The mass polarization in the lowest ⁴S° level of Si¹¹⁺, from bounds on energies

Si¹¹⁺ has three electrons around a clamped point nucleus of charge Z = 14. In the continuum, H = Σᵢ(pᵢ²/2 − 14/rᵢ) + Σᵢ<ⱼ 1/rᵢⱼ hartree. The sector ⁴S° has spin 3/2, L = 0 and odd parity, with multiplets at E₁ ≤ E₂ ≤ …. Enclose the mean of A = Σᵢ<ⱼ pᵢ·pⱼ in the exact state at E₁.

Bounds, including those on the percentage change in the shift, are rounded outwards (lower ones down, upper ones up). Widths and that change come from the printed bounds.

Let E(s) be the lowest ⁴S° level of H + sA. Using the exact state as a trial function for it gives E(s) ≤ E₁ + s⟨A⟩. So an upper bound on E₁ and a lower bound on E(s) confine ⟨A⟩, from below if s > 0 and from above if s < 0. With 300 Gaussians exp(−Σ aᵢⱼ rᵢ·rⱼ) times u·(v × w), with u, v and w linear in the rᵢ, projected on ⁴S°, E₁ ≤ −66.81517677. That state has ⟨A⟩ = 1.396, which isn't a bound. A separate calculation gives E₁ ≥ −66.816 and E₂ ≥ −55.080.

With T the kinetic energy, (Σpᵢ)² ≥ 0 gives A ≥ −T, and Σ(pᵢ − pⱼ)² ≥ 0 gives A ≤ 2T. The virial theorem has ⟨T⟩ = −E₁, so for free −66.816 ≤ ⟨A⟩ ≤ 133.632.

Temple's inequality for H + sA needs a lower bound ρ on its second level. The kinetic energy T + sA is at least (1 − s)T for s > 0, and (1 − 2|s|)T for s < 0. By dilation, −55.080 divided by the same factor will do. It sinks to −66.81517677 at s = 0.18 and s = −0.088, which limits the steps. We reoptimize the Gaussians for each s, and use the form of the inequality that weights the residual by inverse kinetic energy, in ball arithmetic. The sixth column is the width of E(s)'s enclosure divided by the size of s.
s | ρ | E(s) ≤ | E(s) ≥ | ⟨A⟩ | width per step | seconds
−0.05 | −61.200 | −66.95921015 | −66.95922980 | ≤ 2.89 | 3.9×10⁻⁴ | 17
−0.02 | −57.375 | −66.85475310 | −66.85475789 | ≤ 1.980 | 2.4×10⁻⁴ | 20
−0.005 | −55.637 | −66.82287914 | −66.82288058 | ≤ 1.541 | 2.9×10⁻⁴ | 24
−0.002 | −55.302 | −66.81808417 | −66.81808568 | ≤ 1.4545 | 7.6×10⁻⁴ | 23
0.002 | −55.191 | −66.81249989 | −66.81250135 | ≥ 1.3377 | 7.3×10⁻⁴ | 22
0.005 | −55.357 | −66.80891517 | −66.80891677 | ≥ 1.252 | 3.2×10⁻⁴ | 20
0.02 | −56.205 | −66.79866397 | −66.79866730 | ≥ 0.825 | 1.7×10⁻⁴ | 23
0.05 | −57.979 | −66.81569710 | −66.81570807 | ≥ −0.02 | 2.2×10⁻⁴ | 17

The best steps are 0.002 and −0.002, so 1.3377 ≤ ⟨A⟩ ≤ 1.4545, a width of 0.17% of the kinetic energy. At s = 0 the same inequality gives E₁ ≥ −66.81517828, a width of only 1.5×10⁻⁶. The upper bounds at s = 0 and ±0.05 bend as −29s², so a step costs about 29|s| + 1.5×10⁻⁶/|s|. That is least at |s| = 2.3×10⁻⁴, where the two sides add up to 0.026, against the actual 0.12.

To first order a nucleus of mass M shifts the level by ⟨(Σpᵢ)²⟩/2M = (−E₁ + ⟨A⟩)/M. With −66.81517828 ≤ E₁ ≤ −66.81517677, the numerator lies in [68.15, 68.27]. In this level, 2p³ at large Z, the momenta are proved to be parallel on average, which adds 2.00 to 2.18% to the shift that reduced masses alone would give.